Ground state of 3 logarithmic charges on the half-line x > −3 beside 2 fixed charges

3 classical unit charges move on the half-line x > −3, with the pair energy −ln|x − x′|. Each also has the energy U(x) = (1/2)x − 2 ln|x + 3| − (3/2) ln|x|, from a uniform field, a charge 2 fixed at −3 and a charge 3/2 fixed at 0. Find the lowest energy E₀, and how many charges lie on each side of 0.

Bounds, including the cost of any other n, are rounded outwards (lower ones down, upper ones up). Gaps come from the printed bounds.

With the order fixed, and the number n of charges left of 0, every term is convex, so the energy lies above its tangent plane and a stationary point is that sector's minimum. Following Stieltjes, let y = Π(x − x_i). The force on x_i from the other mobile charges is y″/(2y′), and must equal U′ = 1/2 − 2/(x + 3) − (3/2)/x. So (x² + 3x)y″ + (−x² + 4x + 9)y′ vanishes at all 3 zeros of y, and is a multiple of y. The leading power fixes the factor as −3x + λ, with λ still free.

Moving −3xy to the left leaves a tridiagonal eigenvalue problem for λ:
1 ↦ 3x
x ↦ 2x² + 4x + 9
x² ↦ x³ + 10x² + 24x
x³ ↦ 18x³ + 45x²
The leading minors of λ minus this matrix, by the three-term recursion, are
λ
λ² − 4λ − 27
λ³ − 14λ² − 35λ + 270
λ⁴ − 32λ³ + 172λ² + 1080λ − 3645

The last has 4 real roots. Each gives a y with a different n, as isolating its zeros in interval arithmetic shows, so every sector is covered. Σx and E use the unrounded zeros.
λ | Σx | zeros | n | E, at least
−5.034 | 23.034 | 2.943, 6.979, 13.111 | 0 | −16.129600
2.737 | 15.263 | −1.735, 5.365, 11.632 | 1 | −15.8689
11.714 | 6.286 | −2.113, −1.071, 9.47 | 2 | −12.4211
22.582 | −4.582 | −2.337, −1.548, −0.697 | 3 | −5.3671
Each sector attains its E, so −16.129600 ≤ E₀ ≤ −16.129599, with n = 0. Any other n costs at least 0.26 more. For n = 0, y ≈ x³ − 23.03x² + 150.6x − 269.3.

Cluster bounds, for comparison. Averaging over all subsets of m charges, E is 6/(m(m − 1)) times the mean energy of a subset in the weaker field tU, with t = (m − 1)/2. The same equation gives a subset's minimum. The last column is the gap per pair, relative to the unit coupling.
m | t | best positions | minimum | factor | lower bound | gap
2 | 1/2 | 3.485, 11.857 | −5.64840 | 3 | −16.946 | 27%